Envelope bounds from Coulomb and oscillator tangents

(a) A particle in three dimensions has H = −∇² + V with V = r/2 − 1/(2√r) (ħ²/2m = 1). E(n, ℓ) is the level with n radial nodes and angular momentum ℓ. Enclose E(0, 0), E(0, 4) and E(1, 0).
(b) As in (a), with V = 2r − 1/(2√r).
(c) As in (a), with V = 8r − 1/(2√r).

Bounds are rounded outwards (lower ones down, upper ones up). Percentage gaps come from the rounded numbers as printed.

(a) Here V′ = 1/2 + 1/(4r^(3/2)), and
  (r²V′)′ = r + 1/(8√r) ≥ 0
  (V′/r)′ = −1/(2r²) − 5/(8r^(7/2)) ≤ 0
So V is convex in −1/r and concave in r². It lies above each tangent A − Z/r, with levels A − Z²/(2n + 2ℓ + 2)², and below each tangent B + ω²r², with levels B + ω(4n + 2ℓ + 3).

E(0, 0). The best Coulomb contact solves r³V′ = 2, near r = 1.46. At r = 25/16, Z = r²V′ = 785/512 and A = V + rV′ = 109/80, so E ≥ 109/80 − (785/1024)² > 0.77. For the oscillator r³V′ = 9/2 near 1.97. At r = 16/9, ω² = V′/(2r) = 1395/8192 and B = V − rV′/2 = −7/288, so E ≤ −7/288 + 3√(1395/8192) < 1.22.

E(0, 4). The best Coulomb contact solves r³V′ = 50, near r = 4.56. At r = 169/36, Z = r²V′ = 29965/2592 and A = V + rV′ = 2143/468, so E ≥ 2143/468 − (5993/5184)² > 3.24. For the oscillator r³V′ = 121/2 near 4.87. At r = 81/16, ω² = V′/(2r) = 3044/59049 and B = V − rV′/2 = 569/576, so E ≤ 569/576 + 11√(3044/59049) < 3.49.

E(1, 0). The best Coulomb contact solves r³V′ = 8, near r = 2.42. At r = 9/4, Z = r²V′ = 93/32 and A = V + rV′ = 25/12, so E ≥ 25/12 − (93/128)² = 76453/49152 > 1.55. For the oscillator r³V′ = 49/2 near 3.57. At r = 4, ω² = V′/(2r) = 17/256 and B = V − rV′/2 = 11/16, so E ≤ 11/16 + 7√(17/256) = 11/16 + 7√17/16 < 2.50.

The bounds, and their gap as a share of the state's kinetic energy, are
level | lower | upper | numerical (uncertified) | kinetic energy (uncertified) | gap
E(0, 0) | 0.77 | 1.22 | 1.075 | 0.561 | 80%
E(0, 4) | 3.24 | 3.49 | 3.418 | 1.26 | 20%
E(1, 0) | 1.55 | 2.50 | 2.260 | 0.912 | 104%

(b) Here V′ = 2 + 1/(4r^(3/2)), and
  (r²V′)′ = 4r + 1/(8√r) ≥ 0
  (V′/r)′ = −2/r² − 5/(8r^(7/2)) ≤ 0
So V is convex in −1/r and concave in r².

E(0, 0). The best Coulomb contact solves r³V′ = 2, near r = 0.959. At r = 1, Z = r²V′ = 9/4 and A = V + rV′ = 15/4, so E ≥ 15/4 − (9/8)² = 159/64 > 2.48. For the oscillator r³V′ = 9/2 near 1.27. At r = 49/36, ω² = V′/(2r) = 13320/16807 and B = V − rV′/2 = 52/63, so E ≤ 52/63 + 3√(13320/16807) < 3.50.

E(0, 4). The best Coulomb contact solves r³V′ = 50, near r = 2.90. At r = 289/100, Z = r²V′ = 42823/2500 and A = V + rV′ = 9701/850, so E ≥ 9701/850 − (42823/25000)² > 8.47. For the oscillator r³V′ = 121/2 near 3.09. At r = 49/16, ω² = V′/(2r) = 5616/16807 and B = V − rV′/2 = 303/112, so E ≤ 303/112 + 11√(5616/16807) < 9.07.

E(1, 0). The best Coulomb contact solves r³V′ = 8, near r = 1.55. At r = 25/16, Z = r²V′ = 665/128 and A = V + rV′ = 121/20, so E ≥ 121/20 − (665/512)² > 4.36. For the oscillator r³V′ = 49/2 near 2.28. At r = 9/4, ω² = V′/(2r) = 112/243 and B = V − rV′/2 = 11/6, so E ≤ 11/6 + 7√(112/243) = 11/6 + 28√21/27 < 6.59.

The bounds, and their gap as a share of the state's kinetic energy, are
level | lower | upper | numerical (uncertified) | kinetic energy (uncertified) | gap
E(0, 0) | 2.48 | 3.50 | 3.215 | 1.32 | 77%
E(0, 4) | 8.47 | 9.07 | 8.906 | 3.12 | 19%
E(1, 0) | 4.36 | 6.59 | 6.094 | 2.23 | 100%

(c) Here V′ = 8 + 1/(4r^(3/2)), and
  (r²V′)′ = 16r + 1/(8√r) ≥ 0
  (V′/r)′ = −8/r² − 5/(8r^(7/2)) ≤ 0
So V is convex in −1/r and concave in r².

E(0, 0). The best Coulomb contact solves r³V′ = 2, near r = 0.617. At r = 9/16, Z = r²V′ = 87/32 and A = V + rV′ = 26/3, so E ≥ 26/3 − (87/64)² = 83789/12288 > 6.81. For the oscillator r³V′ = 9/2 near 0.814. At r = 49/64, ω² = V′/(2r) = 91904/16807 and B = V − rV′/2 = 263/112, so E ≤ 263/112 + 3√(91904/16807) < 9.37.

E(0, 4). The best Coulomb contact solves r³V′ = 50, near r = 1.83. At r = 16/9, Z = r²V′ = 2075/81 and A = V + rV′ = 4069/144, so E ≥ 4069/144 − (415/162)² > 21.69. For the oscillator r³V′ = 121/2 near 1.96. At r = 49/25, ω² = V′/(2r) = 277525/134456 and B = V − rV′/2 = 10351/1400, so E ≤ 10351/1400 + 11√(277525/134456) < 23.20.

E(1, 0). The best Coulomb contact solves r³V′ = 8, near r = 0.990. At r = 1, Z = r²V′ = 33/4 and A = V + rV′ = 63/4, so E ≥ 63/4 − (33/16)² = 2943/256 > 11.49. For the oscillator r³V′ = 49/2 near 1.44. At r = 25/16, ω² = V′/(2r) = 8128/3125 and B = V − rV′/2 = 23/4, so E ≤ 23/4 + 7√(8128/3125) < 17.04.

The bounds, and their gap as a share of the state's kinetic energy, are
level | lower | upper | numerical (uncertified) | kinetic energy (uncertified) | gap
E(0, 0) | 6.81 | 9.37 | 8.729 | 3.22 | 80%
E(0, 4) | 21.69 | 23.20 | 22.810 | 7.79 | 19%
E(1, 0) | 11.49 | 17.04 | 15.855 | 5.53 | 100%